Casimir bounds for Cr₇ as a ring of 7 with third-neighbour bonds

All 7 sites are Cr³⁺ (s = 3/2). H = Σ J Sᵢ·Sⱼ over 14 bonds (model values, cm⁻¹):
J = 20 on 1–4, 1–5, 2–5, 2–6, 3–6, 3–7, 4–7
J = 16 on 1–2, 1–7, 2–3, 3–4, 4–5, 5–6, 6–7
Bound E₀, the lowest of its 16,384 energies, by splitting H into solvable pieces.

Bounds are rounded outwards (lower ones down, upper ones up). Gaps, the slack and its shares come from the printed numbers.

If H is a sum of pieces, E₀ is at least the sum of their lowest eigenvalues. S(A) sums the spins on the sites A, so S(A)² = Σ s(s+1) + 2Σ Sᵢ·Sⱼ. Two such spins of sizes a and b, coupled to c (written a ⊗ b → c), have S(A)·S(B) = [c(c+1) − a(a+1) − b(b+1)]/2. Images are under the 14 symmetries generated by (2 7)(3 6)(4 5) and (1 2 3 4 5 6 7).

Minimizing each bond, E₀ ≥ −7×16×(3/2)×(3/2 + 1) − 7×20×(3/2)×(3/2 + 1) = −945. That would need S₁·S(2,4,5,7) = −4×3.75 = −15, below its minimum −10.5.

A star is a site with some of its neighbours. A linear program shares the couplings among stars:
  6 S₁·S(2,4,5,7) ≥ −6×(3/2)×(6 + 1) = −63 [7 images]
  2 S₁·S(2,4,5) ≥ −2×(3/2)×(9/2 + 1) = −16.5 [14 images]
Pairs in several pieces get their full J: 2×6 + 2×2 = 16 on 1–2; 2×6 + 4×2 = 20 on 1–4 (and pairs equivalent by symmetry). So E₀ ≥ −7×63 − 14×16.5 = −672. No weights do better: ⟨Sᵢ·Sⱼ⟩ = −2.25 on 1–2, 1–7, 2–3, 3–4, 4–5, 5–6, 6–7; −3 on 1–4, 1–5, 2–5, 2–6, 3–6, 3–7, 4–7 obeys all such inequalities at this energy. But it makes S(1,2,5)² = 11.25 + 2×(−2.25 − 2×3) = −5.25, below its minimum 0.75.

Adding triangles:
  3 S₁·S(2,7) ≥ −3×(3/2)×(3 + 1) = −18; likewise S₂·S(1,3), S₃·S(2,4), S₄·S(3,5), S₅·S(4,6), S₆·S(5,7) and S₇·S(1,6)
  5 S(1,2,5)² ≥ 5×(1/2)×(3/2) = 3.75; likewise S(1,4,5)², S(1,4,7)², S(2,3,6)², S(2,5,6)², S(3,4,7)² and S(3,6,7)²
Pairs in several pieces get their full J: 10 + 2×3 = 16 on 1–2; 2×10 = 20 on 1–4 (and pairs equivalent by symmetry). Subtract the squares' s(s+1) terms, 105×3.75 = 393.75. So E₀ ≥ −7×18 + 7×3.75 − 393.75 = −493.5. Bicliques such as S(1,3)·S(2,4,7) gain nothing.

S(A)², S(B)² and S(A)·S(B) commute, so mixed pieces are solvable too, bonded or not:
  8 S(1…7)² ≥ 8×(1/2)×(3/2) = 6
  −8 S₁·S(3,6) + 2 S(3,6)² is least at 3/2 ⊗ 3 → 9/2: −8×4.5 + 2×12 = −12 [7 images]
Pairs in several pieces get their full J: 16 − 2×8 = 0 on 1–3; 16 + 4 = 20 on 1–4 (and pairs equivalent by symmetry). Subtract the squares' s(s+1) terms, 84×3.75 = 315. So E₀ ≥ 6 − 7×12 − 315 = −393.

Any state's mean energy bounds E₀ from above. A collinear state with 2, 4, 6 down frustrates 1–5, 1–7, 2–6, 3–7 and gives −4×45 − 6×36 + 36 + 3×45 = −225. In a coupled state Sᵢ acts as gᵢS(A) (projection theorem), with g = 1 at first. Joining A to B adds the energy K times the product S(A)·S(B), where K = Σ J gᵢgⱼ over the bonds between them:
  Align S(1,6) to 3: g = 1/2.
  Align S(2,4) to 3: g = 1/2.
  S(1,6) with S₇, 3 ⊗ 3/2 → 3/2: product (3.75 − 12 − 3.75)/2 = −6, K = 2×16×(1/2) = 16, energy −96; g scales by (12 − 6)/3.75 = 8/5 and −3/5.
  S(2,4) with S₃, 3 ⊗ 3/2 → 3/2: product (3.75 − 12 − 3.75)/2 = −6, K = 2×16×(1/2) = 16, energy −96; g scales by (12 − 6)/3.75 = 8/5 and −3/5.
  S(1,6,7) with S(2,3,4), 3/2 ⊗ 3/2 → 2: product (6 − 3.75 − 3.75)/2 = −0.75, K = 16×(4/5)×(4/5) + 2×20×(4/5)×(4/5) + 2×20×(−3/5)×(4/5) + 20×(−3/5)×(−3/5) = 23.84, energy −17.88; g scales by 1/2 and 1/2.
  S(1,2,3,4,6,7) with S₅, 2 ⊗ 3/2 → 1/2: product (0.75 − 6 − 3.75)/2 = −4.5, K = 2×20×(2/5) + 2×16×(2/5) = 28.8, energy −129.6.
So E₀ ≤ −2×96 − 17.88 − 129.6 = −339.48, with S = 1/2.

method | certified E₀ | relative gap to −382.00
14 bonds | ≥ −945.00 | 147%
+ 77 stars | ≥ −672.00 | 76%
+ 7 triangles | ≥ −493.50 | 29%
+ 21 bicliques | ≥ −493.50 | 29%
8 pieces as above | ≥ −393.00 | 2.9%
SDP, ⟨O†O⟩ ≥ 0 for O linear in the spins (3 moments, <0.1 s) | ≥ −495.24 | 30%
SDP, O quadratic (27 moments, <0.1 s) | ≥ −396.16 | 3.7%
collinear | ≤ −225.00 | 41%
coupled | ≤ −339.48 | 11%
diagonalization (blocks ≤ 426, 0.2 s) | −382.01 to −382.00 | 0

Uncertified ⟨Sᵢ·Sⱼ⟩, averaged over images, in one of the degenerate ground states (coupled state in brackets): −2.52 (−2.30) on 1–2, −0.72 (−0.59) on 1–4. The last split's slack, −382 + 393 = 11, divides among its pieces by how far their means in that state (from unrounded correlations) exceed their minima:
piece | mean | minimum | share with images
−8 S₁·S(3,6) + 2 S(3,6)² | −10.43 | −12 | 100%
8 S(1…7)² | 6 | 6 | 0%

Diagonalization finds S = 1/2 for the ground state. It puts other total spins, led by 3/2, above −357.16, so at least 24.84 cm⁻¹ higher.